Sums of squares for a spin-½ chain with XZ, ZX, X and Z terms

Each site n ∈ ℤ has a spin ½, with Pauli matrices Xₙ, Yₙ, Zₙ, and

H = Σₙ [−XₙZₙ₊₁ − ZₙXₙ₊₁ − 0.25 Xₙ + 2 Zₙ].

Bound the ground-state energy per site, e, by writing H as a constant plus squares.

Bounds are rounded outwards (lower ones down, upper ones up), but values after ≈ are rounded to the nearest. Gaps come from the printed numbers.

Term by term, e ≥ −4.25. Anticommuting terms do better, with a term shared among its translates where that helps: (−X₁Z₂ + 2Z₁)² = 5 and (−0.5Z₁X₂ − 0.5Z₂X₃)² = 0.5, which leaves −0.25X₁, so e ≥ −√5 − 0.25 − √0.5 ≥ −3.194.

A square A†A has a nonnegative mean, and a Pauli string's lies in [−1, 1]. Write ≃ for equality once summed over translates.
A = 4 + Z₂ − 3X₁Z₂ has A†A = 26 − 6X₁ + 8Z₂ − 24X₁Z₂ ≃ 26 − 6X₁ + 8Z₁ − 24X₁Z₂.
B = 6 + 5Z₂ − 3Z₁X₂ has B†B = 70 + 60Z₂ − 36Z₁X₂ ≃ 70 + 60Z₁ − 36Z₁X₂.
The summand of H is then ≃ (1/24) A†A + (1/36) B†B − 109/36, so e ≥ −109/36 ≈ −3.0278.

A better choice:
C = 1 + Z₁ − 2X₂ + 2iY₂ + Z₃ has C†C = 11 + 2Z₁ − 4X₂ + 8Z₂ + 2Z₃ − 4Z₁X₂ − 4X₂Z₃ + 2Z₁Z₃ ≃ 11 − 4X₁ + 12Z₁ − 4X₁Z₂ − 4Z₁X₂ + 2Z₁Z₃.
D = 4 + 6Z₂ − Z₄ − 2iZ₁Y₂ − 2iY₂Z₃ has D†D = 61 + 48Z₂ − 8Z₄ − 24Z₁X₂ − 24X₂Z₃ + 8Z₁Z₃ − 12Z₂Z₄ ≃ 61 + 40Z₁ − 24X₁Z₂ − 24Z₁X₂ − 4Z₁Z₃.
The summand of H is then ≃ 0.0625 C†C + 0.03125 D†D − 2.59375, so e ≥ −2.59375.

Matrix-product states of bond dimension χ give e ≤ −2.551418 (χ = 2) and −2.551503 (χ = 4 to 32). From its unrounded means, the best has ⟨C†C⟩ = 0.286 and ⟨D†D⟩ = 0.78. With their weights these contribute 0.0179 + 0.0244 = 0.0423, which up to rounding is its excess over −2.59375. The best product state found has −2.477737, which puts the correlation energy at about 0.073766. Gaps to −2.551503 below are fractions of that.

A semidefinite program finds the best squares built from all strings, of limited length, in a window of sites, with leftover terms of H bounded by their size:

most factors | most sites spanned | window | strings | e ≥ | gap | time
1 | 1 | 4 | 13 | −2.640 | 120% | 0.02 s
1 | 1 | 12 | 37 | −2.636 | 115% | 0.04 s
2 | 2 | 4 | 40 | −2.5528 | 1.8% | 0.04 s
2 | 2 | 10 | 112 | −2.551566 | 0.085% | 0.4 s
2 | 3 | 6 | 100 | −2.551540 | 0.050% | 0.3 s
3 | 3 | 4 | 112 | −2.5528 | 1.8% | 0.2 s
3 | 3 | 6 | 208 | −2.551537 | 0.046% | 3 s
2 | 3 | 10 | 184 | −2.551507 | 0.0054% | 3 s

So −2.551507 ≤ e ≤ −2.551503. The lower bound comes from the row (2, 3, 10), by a separate certificate that is not printed. The row (2, 3, 6) falls from −2.551540 to −2.551553 when the squares may not use Yₙ anywhere. Dropping Xₙ, Zₙ, XₙXₙ₊₁, the identity, YₙXₙ₊₁, XₙYₙ₊₁ or YₙYₙ₊₁ alone costs at most 0.000008. Other strings, which it uses no more than these, were not tested.

uncertified mean | best row's optimum | trial state
XₙZₙ₊₁ | 0.494 | 0.494
ZₙXₙ₊₁ | 0.494 | 0.494
Xₙ | −0.476 | −0.476
Zₙ | −0.841 | −0.841
ZₙZₙ₊₂ | 0.714 | 0.714